Testing a 2-RDM bound against second-order perturbation theory: 10 electrons in 8 orbitals of thioacetone

Thioacetone (C₃H₆S, SMILES CC(C)=S, with its heavy atoms numbered from the left). Its heavy atoms lie in the yz plane. Bond lengths in Å: C2–C3 1.49; C2–S 1.62. We keep 10 electrons in 8 localized RHF/cc-pVDZ orbitals, and freeze the other 30. Filled in the mean field: 1 = σ(C2–S), 2 = σ(C2–C3), 3 = s(S), 4 = πx(C2–S), 5 = py(S). Empty: 6 = πx*(C2–S), 7 = σ*(C2–S), 8 = σ*(C2–C3).

H = Σ h_pq E_pq + ½ Σ (pq|rs)(E_pq E_rs − δ_qr E_ps), where E_pq = a_p†a_q + b_p†b_q, and a and b annihilate up and down electrons. Our bounds are for this finite model, defined by these rounded integrals, with h_pq = h_qp, (pq|rs) = (qp|rs) = (rs|pq) and all others zero. Repulsion integrals under 15 were replaced by their mean field. All energies are in millihartree.
h11 = −4698, h22 = −3847, h33 = −3949, h44 = −3709, h55 = −3623, h66 = −3495, h77 = −3572, h88 = −2818, h12 = −113, h13 = −247, h15 = −33, h17 = −28, h18 = −58, h23 = 9, h25 = −83, h27 = −110, h28 = −437, h37 = 267, h46 = −6, h58 = 14, h78 = −47
(11|11) = 693, (11|22) = 402, (11|33) = 363, (11|44) = 452, (11|55) = 403, (11|66) = 466, (11|77) = 567, (11|88) = 406, (22|22) = 720, (22|33) = 211, (22|44) = 314, (22|55) = 242, (22|66) = 427, (22|77) = 380, (22|88) = 643, (33|33) = 559, (33|44) = 380, (33|55) = 459, (33|66) = 324, (33|77) = 397, (33|88) = 213, (44|44) = 406, (44|55) = 370, (44|66) = 391, (44|77) = 417, (44|88) = 310, (55|55) = 464, (55|66) = 322, (55|77) = 395, (55|88) = 241, (66|66) = 473, (66|77) = 443, (66|88) = 421, (77|77) = 525, (77|88) = 384, (88|88) = 630
(14|14) = 52, (15|15) = 27, (16|16) = 24, (17|17) = 123, (18|18) = 18, (26|26) = 27, (27|27) = 16, (28|28) = 151, (34|34) = 51, (35|35) = 90, (36|36) = 37, (37|37) = 49, (45|45) = 18, (46|46) = 107, (47|47) = 24, (57|57) = 23, (67|67) = 31, (68|68) = 25, (78|78) = 20
(11|13) = 21, (11|17) = 61, (11|25) = 18, (11|27) = 22, (11|28) = 97, (11|37) = −80, (11|46) = 48, (22|15) = 16, (22|17) = 101, (22|18) = 29, (22|28) = 18, (22|37) = −45, (22|46) = 115, (22|58) = 29, (33|17) = −77, (33|27) = 17, (33|28) = 26, (33|37) = 36, (33|46) = −101, (33|58) = −26, (44|13) = 17, (44|28) = 56, (44|37) = −38, (55|13) = 20, (55|17) = −60, (55|27) = 16, (55|28) = 30, (55|37) = −18, (55|46) = −64, (55|58) = −20, (66|17) = 73, (66|28) = 96, (66|37) = −41, (66|46) = 75, (77|17) = 44, (77|27) = 15, (77|28) = 93, (77|37) = −46, (77|46) = 27, (88|17) = 105, (88|18) = 21, (88|37) = −45, (88|46) = 111, (88|58) = 29
(13|17) = −20, (13|37) = −19, (14|16) = 16, (14|26) = 15, (14|34) = 23, (14|36) = −21, (14|67) = 34, (15|35) = 24, (15|57) = −20, (16|47) = 17, (16|67) = 18, (17|28) = 44, (17|46) = 87, (17|58) = 15, (18|78) = 16, (24|26) = 16, (26|68) = 24, (27|78) = 15, (28|46) = 39, (34|36) = −42, (34|47) = −17, (35|57) = −22, (37|46) = −18, (46|58) = 16

To see why a bound on the energy E of the lowest singlet is loose, we weaken the correlation. Let F = Σ ε_p n_p, where ε is the diagonal of the Fock matrix, and replace H by F + λ(H − F). Does the bound get the energy right to second order in λ, and which conditions make it do so? The variational 2-RDM (two-electron reduced density matrix) lower bound, or bootstrap, is a semidefinite program. Its unknowns are the one- and two-body moments (expectation values), and it minimizes ⟨H⟩ under conditions that the true state meets. The moments that it finds, the minimizer, need not be those of any state. They can be taken real, and averaged over spin rotations and the changes of orbitals' signs that leave H unchanged. We start with the sum rules ⟨N⟩ = 10, ⟨E_pq N⟩ = 10⟨E_pq⟩ and ⟨S²⟩ = 0, and with ⟨O†O⟩ ≥ 0 for every O that removes two electrons (the P condition), adds two (Q) or moves one (G). At each step we try further conditions, shortlist them by their results, and from that list keep the cheapest that gains at least two thirds as much as the best, as λ → 0 when we aim at weak coupling and otherwise at λ = 1. But if we aim at weak coupling and some get the second order right, we keep the cheapest of those.

For orbital 1, say, α1 = a1†a1, β1 = b1†b1, α1′ = 1 − α1, n1 = E11, m1 = 2 − n1, S1 is its spin, and z1, s1 and d1 project on zero, single and double occupation. A configuration lists the number of electrons in each orbital. The upper bound comes from a trial state, here the lowest singlet eigenvector, at −22964.379. Its main configurations, with their weights rounded down, are 22222000 94.9%, 22202200 1.9%, 12212110 1.0%, 20222002 0.53%, 22212100 0.33%, 02222020 0.32%. Numbers are computed in floating point unless they are called proved. Proved bounds are rounded outwards. Unproved energies and gains can be off by 1 in their last digit, as we round them so that they add up. Working uses the printed numbers, an expectation value given without working uses the unrounded moments, and a 0 may be a small number rounded.

The ε_p = h_pp + Σ_i [2(pp|ii) − (pi|pi)], summed over filled i, are −844, −789, −705, −392, −346, 170, 505 and 639. The mean-field determinant has ⟨H⟩ = −22902.
Second-order perturbation theory lowers the energy by λ² times the sum over excitations of a squared matrix element divided by the rise in F. That is 4(17² − 17·87 + 87²)/1911 ≈ 13.35 for 14→67, 107²/1124 ≈ 10.19 for 44→66, 151²/2856 ≈ 7.98 for 22→88, 123²/2698 ≈ 5.61 for 11→77, 4·39²/1990 ≈ 3.06 for 24→68, 4·44²/2777 ≈ 2.79 for 12→78, 49²/2420 ≈ 0.99 for 33→77, 37²/1750 ≈ 0.78 for 33→66 and 3.28 for the rest, which add up to 48.03.

At λ = 1, ½ and ¼, the lowest singlet's energy less the determinant's, divided by λ², is −62.379, −53.311 and −50.360. The gaps that P, Q and G leave, divided by λ², are 4.897, 2.639 and 2.070. Their limit as λ → 0 comes from another semidefinite program, for the first- and second-order changes in the moments, and is 1.760. It isn't zero, so P, Q and G get even the second-order energy wrong.

Step 1. We aim at weak coupling, and look at λ = ¼, with the lowest eigenvector there as the trial state. We show a few of the moments, rounded, in units of 10⁻⁵. We mostly pick ones that differ a lot from the trial state's, or that a test below depends on.
moment | meaning | trial state | minimizer
m2 | holes in σ(C2–C3) | 59 | 62
z2 | σ(C2–C3) empty | 22 | 26
m2n6 | holes in σ(C2–C3) times electrons in πx*(C2–S) | 15 | 51
n6n8 | electrons in πx*(C2–S) times electrons in σ*(C2–C3) | 12 | 51
S2·S5 | spin correlation of σ(C2–C3) and py(S) | 0 | 2
E62² | a pair from σ(C2–C3) to πx*(C2–S) | −735 | −1375
E64E85 | electrons from πx(C2–S) to πx*(C2–S) and from py(S) to σ*(C2–C3) | −1012 | −1529
Against the trial state, the minimizer changes the terms of H that move no electrons by +0.141. Among the others, it saves most on moving a pair from σ(C2–C3) to πx*(C2–S) (−0.043), then two electrons from πx(C2–S) and py(S) to πx*(C2–S) and σ*(C2–C3) (−0.041), then a pair from σ(C2–S) to σ*(C2–C3) (−0.033).
With K = n6 + n7 + n8 electrons excited, ⟨K(K − 1)⟩/⟨K⟩ would be 1 for double excitations alone. It is 1.00 in the trial state and 1.46 in the minimizer, whose excitations come in larger bunches.

To leading order, a double excitation's probability is the square of its amplitude, the moment that moves two electrons from given filled to given empty spin orbitals. So the sum of those squares, divided by half the number of excited electrons, should be at most 1 to that order. It is 0.997 in the trial state and 1.053 in the minimizer, which gets more amplitude than it pays for in excited electrons.

To find the numbered tests, we scan thousands of simple inequalities at the minimizer, and pick a few that it breaks, favouring short ones with a large estimated gain.

(1) An odd number of electrons in σ*(C2–C3) leaves a net spin. With Y = n8 − 1 and T = 2 S2 + S8, Y + 2Tz is odd, so its square is at least 1, and averaging over rotations gives 3Y² + 4T² ≥ 3.
⟨Y²⟩ = ⟨1 − n8 + 2 d8⟩ = 100000 − 64 + 2(24) = 99984
⟨T²⟩ = ⟨3 s2 + ¾ s8 + 4 S2·S8⟩ = 3(10) + ¾(15) + 4(−9) = 5.25
⟨3Y² + 4T² − 3⟩ = 3(99984) + 4(5.25) − 300000 = −27, which is impossible. The trial state gives 0.3.

(2) W = 5 S2·S8 − 3 S2·S5 vanishes unless σ(C2–C3) has an unpaired electron. If only orbital 8 has one too, W ≥ −15/4, and if only 5 has, W ≥ −¾. If both have, W is ½ in the quartet and −4 or 3 in the doublets. So W ≥ −4 s2.
⟨4 s2 + 5 S2·S8 − 3 S2·S5⟩ = 4(10) + 5(−9) − 3(2) = −11, which is impossible. The trial state gives 4. Mixing in 11/15 ≈ 73% of the trial state would repair it, so alone it can close at most that much of the gap.

Erdahl's T1 condition is ⟨O†O + OO†⟩ ≥ 0 for any sum O of products of three annihilators. The three-body terms cancel. T2 is like T1, but for products of a creator followed by two annihilators. T2′ extends T2 by letting each of its two squares add its own single annihilators, on any of the same orbitals, to O. Braces limit O to some orbitals. Three sets in braces give the orbitals for each of O's three factors. Doublet or quartet limits O to that spin. We can ask that a few orbitals have a positive reduced density matrix, with only the electron numbers and spins that the other orbitals can complete. Its higher moments are new unknowns, shared with any other condition on those orbitals.
A condition's cost is its number of Lagrange multipliers: one for an equation or inequality, and r(r + 1)/2 for each spin block with r rows, which makes 6304 for P, Q and G.
Several candidates are chosen in advance, with each factor on all the filled or all the empty orbitals. They include two blocks of T2′ that we already expect, together, to get the second order right. To search for good orbitals for another condition, we estimate the gains of many choices at the λ that we look at, solve with up to three of the most promising, and list the best at that λ. Other candidates may just take the orbitals of a numbered test. In all we solve with 17 conditions, and list 13.
condition | cost | gap/λ² at 1 | at ½ | at ¼ | as λ → 0
(2) alone | 1 | 4.882 | 2.555 | 1.974 | 1.660
density matrix of {2,8} | 15 | 4.893 | 2.593 | 2.010 | 1.688
density matrix of {1,2,5,8} | 902 | 3.783 | 1.642 | 1.137 | 0.929
T2 on {1,2,3,4,5}†{6,7,8}{6,7,8} | 1155 | 4.897 | 2.639 | 2.070 | 1.760
quartet T1 | 1596 | 4.406 | 2.357 | 1.860 | 1.618
T2′ on {1,2,3,4,5}†{6,7,8}{6,7,8} | 2011 | 4.229 | 1.761 | 1.130 | 0.804
T2 on {2,5,7,8} | 2380 | 4.435 | 2.136 | 1.584 | 1.292
T1 on {1,2,3,4,5}{1,2,3,4,5}{6,7,8} | 3315 | 4.151 | 2.004 | 1.548 | 1.372
T1 on {2,6,8}{1,2,7,8}{1,4,5,6,7,8} | 3487 | 3.353 | 1.777 | 1.472 | 1.386
T2′ on {2,4,6,7,8}†{2,5,6}{2,6,8} | 3868 | 3.887 | 1.772 | 1.309 | 1.147
T2′ on {6,7,8}†{1,2,3,4,5}{1,2,3,4,5} | 4651 | 4.292 | 1.723 | 0.997 | 0.572
T2′ on {1,2,3,4,5}†{6,7,8}{6,7,8} plus T2′ on {6,7,8}†{1,2,3,4,5}{1,2,3,4,5} | 6662 | 3.778 | 1.214 | 0.509 | 0.000
T2 on {1,2,3,4,5}†{1,2,3,4,5}{6,7,8} | 14175 | 3.915 | 1.565 | 1.047 | 0.805
The cheapest that gets the second order right, to these digits, is T2′ on {1,2,3,4,5}†{6,7,8}{6,7,8} plus T2′ on {6,7,8}†{1,2,3,4,5}{1,2,3,4,5}. We keep T2′ on {1,2,3,4,5}†{6,7,8}{6,7,8} plus T2′ on {6,7,8}†{1,2,3,4,5}{1,2,3,4,5}.

Step 2. We aim at full strength, and look at λ = 1. The unit is now 10⁻⁴.
moment | meaning | trial state | minimizer
m2m4 | holes in σ(C2–C3) times holes in πx(C2–S) | 22 | 134
m2n6 | holes in σ(C2–C3) times electrons in πx*(C2–S) | 34 | 198
n6n8 | electrons in πx*(C2–S) times electrons in σ*(C2–C3) | 26 | 147
n7n8 | electrons in σ*(C2–S) times electrons in σ*(C2–C3) | 16 | 115
E71E64 | electrons from σ(C2–S) to σ*(C2–S) and from πx(C2–S) to πx*(C2–S) | −1900 | −1991
Against the trial state, the minimizer changes the terms of H that move no electrons by +6.99. Among the others, it saves most on moving two electrons from σ(C2–S) and πx(C2–S) to πx*(C2–S) and σ*(C2–S) (−1.57), then a pair from πx(C2–S) to πx*(C2–S) (−1.25), then a pair from σ(C2–S) to σ*(C2–S) (−0.88).
⟨K(K − 1)⟩/⟨K⟩ is 1.62, against 1.03 in the trial state.

(3) This tests the amplitude for moving two electrons from σ(C2–C3) and σ*(C2–S) to σ(C2–S) and σ*(C2–C3) with the T2 operators u = E72a8, v = E78a2 and w = E12a2, writing (u,v) for ⟨u†v + vu†⟩.
(u,u) = ⟨n8 + ½ m2n7 − ½ m2n8 − ½ n7n8 − 2 S2·S7⟩ = 158 + ½(103) − ½(293) − ½(115) − 2(0) = 5.5
(v,v) = ⟨n8 + ½ m2n7 − ½ m2n8 − ½ n7n8 − 2 S7·S8⟩ = 158 + ½(103) − ½(293) − ½(115) − 2(2) = 1.5
(w,w) = ⟨½ m1 + z2 − ½ m1m2⟩ = ½(227) + 70 − ½(99) = 134
(u,v) = ⟨−½ n8 − ¼ m2n7 + ¼ m2n8 + ¼ n7n8 + S2·S7 − S2·S8 + S7·S8⟩ = −½(158) − ¼(103) + ¼(293) + ¼(115) + 0 − (−12) + 2 = 11.25
(u,w) = ⟨−½ E12E87 − ½ E82E17⟩ = −½(−81) − ½(169) = −44
(v,w) = ⟨½ E12E87⟩ = ½(−81) = −40.5
For O = 3u + 3v + 2w, (O,O) = 9(5.5) + 9(1.5) + 4(134) + 18(11.25) + 12(−44) + 12(−40.5) = −212.5, which is impossible. The trial state gives 192. So alone it can close at most 212.5/404.5 ≈ 53% of the gap.

(4) An odd number of electrons in σ(C2–C3), πx(C2–S) and σ*(C2–C3) leaves a net spin. With Y = m2 − m4 − n8 + 1 and T = S2 + S4 + S8, Y + 2Tz is odd, so 3Y² + 4T² ≥ 3.
⟨Y²⟩ = ⟨1 + 3 m2 − m4 − n8 + 2 z2 + 2 z4 + 2 d8 − 2 m2m4 − 2 m2n8 + 2 m4n8⟩ = 10000 + 3(162) − 645 − 158 + 2(70) + 2(232) + 2(68) − 2(134) − 2(293) + 2(91) = 9751
⟨T²⟩ = ⟨¾ s2 + ¾ s4 + ¾ s8 + 2 S2·S4 + 2 S2·S8 + 2 S4·S8⟩ = ¾(22) + ¾(182) + ¾(22) + 2(−8) + 2(−12) + 2(−3) = 123.5
⟨3Y² + 4T² − 3⟩ = 3(9751) + 4(123.5) − 30000 = −253, which is impossible. The trial state gives 108.

We solve with 9 conditions, and list 7.
condition | cost | gap/λ² at 1 | at ½ | at ¼ | as λ → 0
(3) alone | 1 | 3.714 | 1.194 | 0.507 | 0.000
(4) for every choice of orbitals | 168 | 3.728 | 1.187 | 0.491 | 0.000
T1 on {1,2,3,4,5}{6,7,8}{6,7,8} | 1155 | 3.653 | 1.140 | 0.476 | 0.000
T1 on {1,2,3,4,5}{1,2,3,4,5}{6,7,8} | 3315 | 3.411 | 1.006 | 0.412 | 0.000
quartet T2 on {1,2,4,6,7,8} | 4095 | 2.740 | 0.798 | 0.334 | 0.000
T1 on {3,7,8}{2,3,6,7,8}{1,2,4,5,6,7,8} | 5854 | 2.850 | 0.879 | 0.372 | 0.000
doublet T2 on {1,2,4,6,7,8}†{2,8}{1,2,4,6,7,8} | 7260 | 3.009 | 0.911 | 0.385 | 0.000
We keep quartet T2 on {1,2,4,6,7,8}.

Step 3. We aim at full strength, and look at λ = 1.
moment | meaning | trial state | minimizer
n6 | electrons in πx*(C2–S) | 614 | 687
m2n6 | holes in σ(C2–C3) times electrons in πx*(C2–S) | 34 | 101
m2n8 | holes in σ(C2–C3) times electrons in σ*(C2–C3) | 249 | 271
E64² | a pair from πx(C2–S) to πx*(C2–S) | −2787 | −2876
E71E64 | electrons from σ(C2–S) to σ*(C2–S) and from πx(C2–S) to πx*(C2–S) | −1900 | −1964
Against the trial state, the minimizer changes the terms of H that move no electrons by +5.83. Among the others, it saves most on moving two electrons from σ(C2–S) and πx(C2–S) to πx*(C2–S) and σ*(C2–S) (−1.27), then a pair from πx(C2–S) to πx*(C2–S) (−0.96), then an electron from σ(C2–S) to σ*(C2–S) (−0.62).
⟨K(K − 1)⟩/⟨K⟩ is 1.31, against 1.03 in the trial state.

(5) An odd number of electrons in σ(C2–C3), πx*(C2–S) and σ*(C2–C3) leaves a net spin. With Y = m2 − n6 − n8 + 1 and T = S2 + S6 + S8, Y + 2Tz is odd, so 3Y² + 4T² ≥ 3.
⟨Y²⟩ = ⟨1 + 3 m2 − n6 − n8 + 2 z2 + 2 d6 + 2 d8 − 2 m2n6 − 2 m2n8 + 2 n6n8⟩ = 10000 + 3(154) − 687 − 154 + 2(64) + 2(249) + 2(61) − 2(101) − 2(271) + 2(80) = 9785
⟨T²⟩ = ⟨¾ s2 + ¾ s6 + ¾ s8 + 2 S2·S6 + 2 S2·S8 + 2 S6·S8⟩ = ¾(27) + ¾(190) + ¾(32) + 2(−1) + 2(−15) + 2(−5) ≈ 145
⟨3Y² + 4T² − 3⟩ = 3(9785) + 4(145) − 30000 = −65, which is impossible. The trial state gives 45.

condition | cost | gap/λ² at 1 | at ½ | at ¼ | as λ → 0
(5) for every choice of orbitals | 56 | 2.714 | 0.793 | 0.329 | 0.000
quartet T1 | 1596 | 2.512 | 0.736 | 0.310 | 0.000
T1 on {1,2,3,4,5}{1,2,3,4,5}{6,7,8} | 3315 | 2.661 | 0.727 | 0.288 | 0.000
T2 on {6,7,8}†{1,2,3,4,5}{6,7,8} | 5130 | 2.722 | 0.795 | 0.332 | 0.000
T2 on {1,3,4,6,7} | 9150 | 2.225 | 0.625 | 0.264 | 0.000
quartet T2 on {1,2,3,4,5,6,7} | 10878 | 2.080 | 0.621 | 0.265 | 0.000
We keep T2 on {1,3,4,6,7}.

Step 4. We aim at full strength, and look at λ = 1.
moment | meaning | trial state | minimizer
n6 | electrons in πx*(C2–S) | 614 | 666
m2n6 | holes in σ(C2–C3) times electrons in πx*(C2–S) | 34 | 98
m2n8 | holes in σ(C2–C3) times electrons in σ*(C2–C3) | 249 | 271
E64E85 | electrons from πx(C2–S) to πx*(C2–S) and from py(S) to σ*(C2–C3) | −369 | −577
E71E64 | electrons from σ(C2–S) to σ*(C2–S) and from πx(C2–S) to πx*(C2–S) | −1900 | −1964
Against the trial state, the minimizer changes the terms of H that move no electrons by +4.84. Among the others, it saves most on moving two electrons from σ(C2–S) and πx(C2–S) to πx*(C2–S) and σ*(C2–S) (−1.14), then two electrons from πx(C2–S) and py(S) to πx*(C2–S) and σ*(C2–C3) (−0.67), then a pair from πx(C2–S) to πx*(C2–S) (−0.55).
⟨K(K − 1)⟩/⟨K⟩ is 1.24, against 1.03 in the trial state.

(6) This tests the amplitude for moving an electron from πx(C2–S) to πx*(C2–S) with the T1 operators u = a2a6a8 and v = a2a4a8.
(u,u) = ⟨α2α6α8 + α2′α6′α8′⟩ = ⟨½ m2 − ¼ m2n6 − ¼ m2n8 + ¼ n6n8 + ⅓ S2·S6 + ⅓ S2·S8 + ⅓ S6·S8⟩ = ½(157) − ¼(98) − ¼(271) + ¼(74) + ⅓(−1) + ⅓(−15) + ⅓(−6) ≈ −2.6, which is already impossible
(v,v) = ⟨α2α4α8 + α2′α4′α8′⟩ = ⟨½ n8 + ¼ m2m4 − ¼ m2n8 − ¼ m4n8 + ⅓ S2·S4 + ⅓ S2·S8 + ⅓ S4·S8⟩ = ½(155) + ¼(31) − ¼(271) − ¼(35) + ⅓(−2) + ⅓(−15) + ⅓(0) ≈ 3.1
(u,v) = ⟨−a6†a4α2′ + a6†a4α8⟩ = ⟨−⅙ E64m2 + ⅙ E64n8 − ⅙ E62E24 − ⅙ E84E68⟩ = −⅙(−23) + ⅙(−31) − ⅙(−7) − ⅙(18) ≈ −3.2
For O = 2u + v, (O,O) = 4(−2.6) + 3.1 + 4(−3.2) = −20.1, which is impossible. The trial state gives 7.4.

condition | cost | gap/λ² at 1 | at ½ | at ¼ | as λ → 0
T1 on {2}{8}{4,6} | 13 | 2.175 | 0.622 | 0.264 | 0.000
T1 on {1,2,3,4,5}{6,7,8}{6,7,8} | 1155 | 2.194 | 0.613 | 0.258 | 0.000
T1 on {1,2,3,4,5}{1,2,3,4,5}{6,7,8} | 3315 | 2.161 | 0.564 | 0.221 | 0.000
doublet T1 | 14196 | 1.519 | 0.356 | 0.132 | 0.000
all of T1 | 15792 | 1.411 | 0.349 | 0.131 | 0.000
We keep doublet T1.

At λ = 1 the gap is now 1.519, and the error in the second-order energy has gone from 1.760 to 0.000. Leaving out each addition in turn would lose 0.038, 0.045, 0.377 and 0.706 at λ = 1. For comparison, P, Q and G would leave 2.010 with all of T1 at a cost of 15792, or 0.175 with all of T2′ at a cost of 164856.

For the conditions that we kept, the Lagrange multipliers write H as a constant plus terms with nonnegative expectation values (a sum-of-squares certificate, too long to print). Rounding them and the trial state, checking in exact arithmetic and rounding the result outwards proves −22965.899 ≤ E ≤ −22964.379.
Evaluating the certificate in the trial state shows where the remaining gap is, rounded so as to add up: 0.008 in P, 0.148 in Q, 0.679 in G, 0.048 in T2′ on {1,2,3,4,5}†{6,7,8}{6,7,8} plus T2′ on {6,7,8}†{1,2,3,4,5}{1,2,3,4,5}, 0.083 in quartet T2 on {1,2,4,6,7,8}, 0.235 in T2 on {1,3,4,6,7} and 0.318 in doublet T1.